A quantum dot of 13 unit cubes in two layers

Layer 1:
A B C
D E F
G H ·

Layer 2:
· I ·
J K ·
L M ·

Layers are stacked along z, with x to the right and y up the page. Bound the lowest eigenvalue λ of the continuum −∇² in the union of A to M, with ψ = 0 on its surface. How much does λ rise when one cube is removed?

Bounds, including those on each rise, are rounded outwards (lower ones down, upper ones up). Gaps and rises come from the printed bounds.

Enlarging the dot lowers λ, so the enclosing 3×3×2 box gives λ ≥ π²(1/9 + 1/9 + 1/4) ≥ 4.660. The ball of the same volume 13, with a radius just under 1.4587, lies lower too (Faber–Krahn), so λ ≥ π²/1.4587² ≥ 4.638. Along a wall-to-wall chord of length ℓ, the kinetic energy is at least π²/ℓ² per unit probability. Summed over the axis-parallel chords through a point, 1/ℓ² is 1/9 + 1/9 + 1/4 = 17/36 in B, D and E; 1/9 + 1/4 + 1/4 = 11/18 in G, H, K and M; 1/4 + 1/4 + 1/4 = 3/4 in J and L; 1/9 + 1/9 + 1 = 11/9 in A; 1/9 + 1/4 + 1 = 49/36 in C, F and I. So λ ≥ 17π²/36 ≥ 4.660.

A plane section, which costs at least its own lowest level (certified separately), can replace two of the chords. Each cube then pays for its section and for the chord normal to it.

normal | sections and their lower bounds | a cheapest cube | λ ≥
x | BEHIKM 3.56; ADGJL 4.69; CF 12.33 | B: 3.56 + π²/9 | 4.65
y | DEFJK 4.69; GHLM 4.93; ABCI 8.10 | D: 4.69 + π²/9 | 5.78
z | ABCDEFGH 2.72; IJKLM 4.69 | B: 2.72 + π²/4 | 5.18

The inscribed 2×2×2 box DEGHJKLM gives λ ≤ 3π²/4 ≤ 7.403. A better trial state mixes the normalized ground states of three boxes, each extended by zero: u₁ on DEGHJKLM (2×2×2, level 7.403), u₂ on ABCDEF (3×2×1, level 13.44) and u₃ on BEHIKM (1×3×2, level 13.44). Where they overlap, (∫uᵢuⱼ, ∫∇uᵢ·∇uⱼ) is (0.154, 0.170) for u₁u₂; (0.486, 2.94) for u₁u₃; (0.348, 1.63) for u₂u₃. These are rounded to the safe side, and ψ = 10u₁ + 2u₂ + u₃ has ∫ψ² ≥ 122.272 and ∫|∇ψ|² ≤ 879.62, so λ ≤ 7.194.

Hersch's method gives each shared face its own number p, and adds p∫ψ² over that face to the energy on one side and −p∫ψ² on the other, which changes nothing in total. Each cube then separates into intervals with these Robin coefficients at their ends (∞ at walls), and λ is at least the lowest cube's level. The table gives each interval's two coefficients and its ground state, with rounded constants and coordinates measured within the cube, and adds up the exact levels, each rounded down.

cube | x ends: ground state | y | z | level ≥
A | (∞, −1.1): sinh(0.553x) | (−1.8, ∞): sinh(1.68(1−y)) | (∞, ∞): sin(πz) | −0.31 − 2.82 + 9.86 = 6.73
B | (1.1, 2): cos(1.54x − 0.62) | (−1.1, ∞): sinh(0.553(1−y)) | (∞, 1.2): sin(2.09z) | 2.36 − 0.31 + 4.37 = 6.42
C | (−2, ∞): sinh(1.92(1−x)) | (−0.9, ∞): sin(0.542(1−y)) | (∞, ∞): sin(πz) | −3.67 + 0.29 + 9.86 = 6.48
D | (∞, −0.3): sin(1.35x) | (0.2, 1.8): sin(1.17(1−y) + 0.57) | (∞, 0.4): sin(1.79z) | 1.82 + 1.35 + 3.20 = 6.37
E | (0.3, 2.7): sin(1.33(1−x) + 0.46) | (0.6, 1.1): cos(1.20y − 0.46) | (∞, 0.4): sin(1.79z) | 1.77 + 1.44 + 3.20 = 6.41
F | (−2.7, ∞): sinh(2.67(1−x)) | (∞, 0.9): sin(1.99y) | (∞, ∞): sin(πz) | −7.16 + 3.97 + 9.86 = 6.67
G | (∞, −0.2): sin(1.43x) | (∞, −0.2): sin(1.43y) | (∞, 0): sin(πz/2) | 2.05 + 2.05 + 2.46 = 6.56
H | (0.2, ∞): sin(1.69(1−x)) | (∞, −0.6): sin(1.05y) | (∞, 0): sin(πz/2) | 2.85 + 1.10 + 2.46 = 6.41
I | (∞, ∞): sin(πx) | (−1.8, ∞): sinh(1.68(1−y)) | (−1.2, ∞): sinh(0.790(1−z)) | 9.86 − 2.82 − 0.63 = 6.41
J | (∞, −0.4): sin(1.26x) | (0.4, ∞): sin(1.79(1−y)) | (−0.4, ∞): sin(1.26(1−z)) | 1.59 + 3.20 + 1.59 = 6.38
K | (0.4, ∞): sin(1.79(1−x)) | (0.4, 1.8): cos(1.26y − 0.31) | (−0.4, ∞): sin(1.26(1−z)) | 3.20 + 1.59 + 1.59 = 6.38
L | (∞, 0): sin(πx/2) | (∞, −0.4): sin(1.26y) | (0, ∞): cos(πz/2) | 2.46 + 1.59 + 2.46 = 6.51
M | (0, ∞): cos(πx/2) | (∞, −0.4): sin(1.26y) | (0, ∞): cos(πz/2) | 2.46 + 1.59 + 2.46 = 6.51

Hence λ ≥ 6.37, set by D, which beats the planes' 5.78. Subdividing tightens this. Each row below uses the optimal p on its grid for the lower bound, and Rayleigh–Ritz with piecewise triquadratic functions for the upper one. Graded parts grow as 1:3:5 from both ends.

parts per side | numbers p | functions | lower | upper | gap/upper | time
1 | 20 | 43 | 6.45 | 6.91 | 6.7% | 10 ms
2 equal | 236 | 559 | 6.57 | 6.82 | 3.7% | 40 ms
4 equal | 2192 | 5503 | 6.67 | 6.79 | 1.8% | 0.6 s
4 graded | 2192 | 5503 | 6.701 | 6.780 | 1.2% | 0.6 s
6 graded | 7740 | 19823 | 6.734 | 6.775 | 0.61% | 5.6 s

Removing a cube can only raise λ. The same method encloses the new level, here for seven of the cubes, favouring the well-occupied ones, beside the (uncertified) probability that each held before. Rises are measured from [6.734, 6.775].

removed | probability | lower | upper | rise
D | 14% | 9.59 | 9.90 | 41% to 48%
E | 20% | 10.26 | 10.50 | 51% to 56%
I | 0.9% | 7.011 | 7.063 | 3.4% to 4.9%
J | 11% | 9.10 | 9.36 | 34% to 39%
K | 15% | 9.94 | 10.19 | 46% to 52%
L | 8.3% | 8.18 | 8.43 | 20% to 26%
M | 8.9% | 8.39 | 8.67 | 23% to 29%